Which solvable potential comes closest to the Cornell potential for strangeonium?

In the continuum in three dimensions, H = −2∇² + V(r), in GeV and GeV⁻¹, for two quarks of mass 0.5, with V(r) = −0.6/r + 0.2r. With n radial nodes, bound the levels (n = 0, ℓ = 3), (n = 0, ℓ = 4), (n = 3, ℓ = 0) and (n = 0, ℓ = 6) by pointwise comparison with solvable potentials. Errors, in brackets, are relative to the kinetic energy.

Bounds are rounded outwards (lower ones down, upper ones up). Errors and the gap come from the printed numbers.

Let U be V plus the centrifugal term. If U − W ≥ c everywhere, min–max puts each level above c plus W's level, and U − W ≤ c puts it below. Each c is proved in interval arithmetic, for rounded parameters. Only some of the forms tried are listed. On each side the last is the best, leaving aside any that barely improves on a simpler one. Errors are measured from the middle of the node count's interval.

For n = 0, ℓ = 3, U = −0.6/r + 0.2r + 24/r², and a validated node count gives 2.08664 < E < 2.08665, with a kinetic energy near 0.756.
- The Coulomb form, W = 2[s(s − 1)/r² − b/r], has the level 2[−b²/(2n + 2s)²]. With s = 4 and b = 4.8: W = 24/r² − 9.6/r and U − W ≥ 2.6832, tightest at r ≈ 6.7. Adding 2[−(4.8/8)²] ≈ −0.7200 gives E ≥ 1.963 (16%).
- The Pöschl–Teller form, W = 2[α²s(s − 1)/sinh²(αr) − α²b(b + 1) sech²(αr)], has the level 2[−α²(b − s − 2n)²] if b > s + 2n. With α = 0.077, s = 3.71 and b = 16.2: W = 0.1192215178/sinh²(0.077r) − 3.30411312 sech²(0.077r) and U − W ≥ 3.93253, tightest at r ≈ 8.8. Adding 2[−(0.077·12.49)²] ≈ −1.84985 gives E ≥ 2.0826 (0.54%).
- From below, the search found no gain from moving s away from 4 in the Coulomb form.
- The oscillator form, W = 2[s(s − 1)/r² + b²r²], has the level 2[b(4n + 2s + 1)]. With s = 4 and b = 0.0851: W = 24/r² + 0.01448402r² and U − W ≤ 0.606, tightest at r ≈ 7.3. Adding 2[0.0851·9] ≈ 1.5318 gives E ≤ 2.138 (6.8%).
- The trigonometric Rosen–Morse form, W = 2[s(s − 1)α²/sin²(αr) − bα cot(αr)], has the level 2[−b²/(2n + 2s)² + α²(n + s)²] inside a wall at π/α. With α = 0.14, s = 5.06 and b = 5.12: W = 0.80530912/sin²(0.14r) − 1.4336 cot(0.14r) and U − W ≤ 1.60172, tightest at r ≈ 5.1 and 9.0. Adding 2[0.7084² − (5.12/10.12)²] ≈ 0.49173 gives E ≤ 2.0935 (0.91%).
- From above, the search found no gain from moving s away from 4 in the oscillator form.
The gap is 1.4%. This is how far the two best curves lie from U:
r | 3.7 | 5.2 | 7 | 9 | 11
probability inside r | 2% | 15% | 50% | 85% | 98%
Pöschl–Teller, below | 0.0185 | 0.0008 | 0.0023 | 0.0001 | 0.0130
trigonometric Rosen–Morse, above | 0.0400 | 0.0001 | 0.0037 | 5×10⁻⁶ | 0.0198

For n = 0, ℓ = 4, U = −0.6/r + 0.2r + 40/r², and a validated node count gives 2.41982 < E < 2.41983, with a kinetic energy near 0.858.
- Coulomb, with s = 5 and b = 6.37: W = 40/r² − 12.74/r and U − W ≥ 3.1164, tightest at r ≈ 7.8. Adding 2[−(6.37/10)²] ≈ −0.8115 gives E ≥ 2.304 (13%).
- Pöschl–Teller, with α = 0.066, s = 4.66 and b = 20.4: W = 0.1485883872/sinh²(0.066r) − 3.80331072 sech²(0.066r) and U − W ≥ 4.57545, tightest at r ≈ 6.1 and 9.9. Adding 2[−(0.066·15.74)²] ≈ −2.15838 gives E ≥ 2.4170 (0.33%).
- Oscillator, with s = 5 and b = 0.0787: W = 40/r² + 0.01238738r² and U − W ≤ 0.7346, tightest at r ≈ 8.4. Adding 2[0.0787·11] ≈ 1.7314 gives E ≤ 2.466 (5.4%).
- Trigonometric Rosen–Morse, with α = 0.12, s = 6.35 and b = 6.95: W = 0.978408/sin²(0.12r) − 1.668 cot(0.12r) and U − W ≤ 1.86273, tightest at r ≈ 6.2 and 10. Adding 2[0.762² − (6.95/12.7)²] ≈ 0.56234 gives E ≤ 2.4251 (0.61%).

For n = 3, ℓ = 0, U = −0.6/r + 0.2r, and a validated node count gives 2.809 < E < 2.810, with a kinetic energy near 1.01.
- Pöschl–Teller, with α = 0.093, s = 0.76 and b = 14.2: W = −0.0031551552/sinh²(0.093r) − 3.73360032 sech²(0.093r) and U − W ≥ 3.657, tightest at r ≈ 0.99 and 12. Adding 2[−(0.093·7.44)²] ≈ −0.958 gives E ≥ 2.69 (12%).
- Oscillator, with s = 1 and b = 0.0703: W = 0.00988418r² and U − W ≤ 0.954, tightest at r ≈ 10. Adding 2[0.0703·15] ≈ 2.109 gives E ≤ 3.07 (26%).
- Trigonometric Rosen–Morse, with α = 0.16, s = 2.05 and b = 2.98: W = 0.110208/sin²(0.16r) − 0.9536 cot(0.16r) and U − W ≤ 1.883, tightest at r ≈ 1.8 and 12. Adding 2[0.808² − (2.98/10.1)²] ≈ 1.132 gives E ≤ 3.02 (21%).

For n = 0, ℓ = 6, U = −0.6/r + 0.2r + 84/r², and a validated node count gives 3.02226 < E < 3.02227, with a kinetic energy near 1.05.
- Coulomb, with s = 7 and b = 10: W = 84/r² − 20/r and U − W ≥ 3.939, tightest at r ≈ 9.8. Adding 2[−(10/14)²] ≈ −1.020 gives E ≥ 2.91 (11%).
- Pöschl–Teller, with α = 0.052, s = 6.55 and b = 29.2: W = 0.19659432/sinh²(0.052r) − 4.76899072 sech²(0.052r) and U − W ≥ 5.79496, tightest at r ≈ 8.1 and 12. Adding 2[−(0.052·22.65)²] ≈ −2.77443 gives E ≥ 3.0205 (0.17%).
- Oscillator, with s = 7 and b = 0.0701: W = 84/r² + 0.00982802r² and U − W ≤ 0.9594, tightest at r ≈ 10. Adding 2[0.0701·15] ≈ 2.1030 gives E ≤ 3.063 (3.9%).
- Trigonometric Rosen–Morse, with α = 0.098, s = 8.76 and b = 10.3: W = 1.3057137408/sin²(0.098r) − 2.0188 cot(0.098r) and U − W ≤ 2.2433, tightest at r ≈ 7.8. Adding 2[0.85848² − (10.3/17.52)²] ≈ 0.78272 gives E ≤ 3.0261 (0.37%).

By these comparisons, the step from (n = 0, ℓ = 4) up to (n = 3, ℓ = 0) is between 0.26 and 0.61, which proves their order.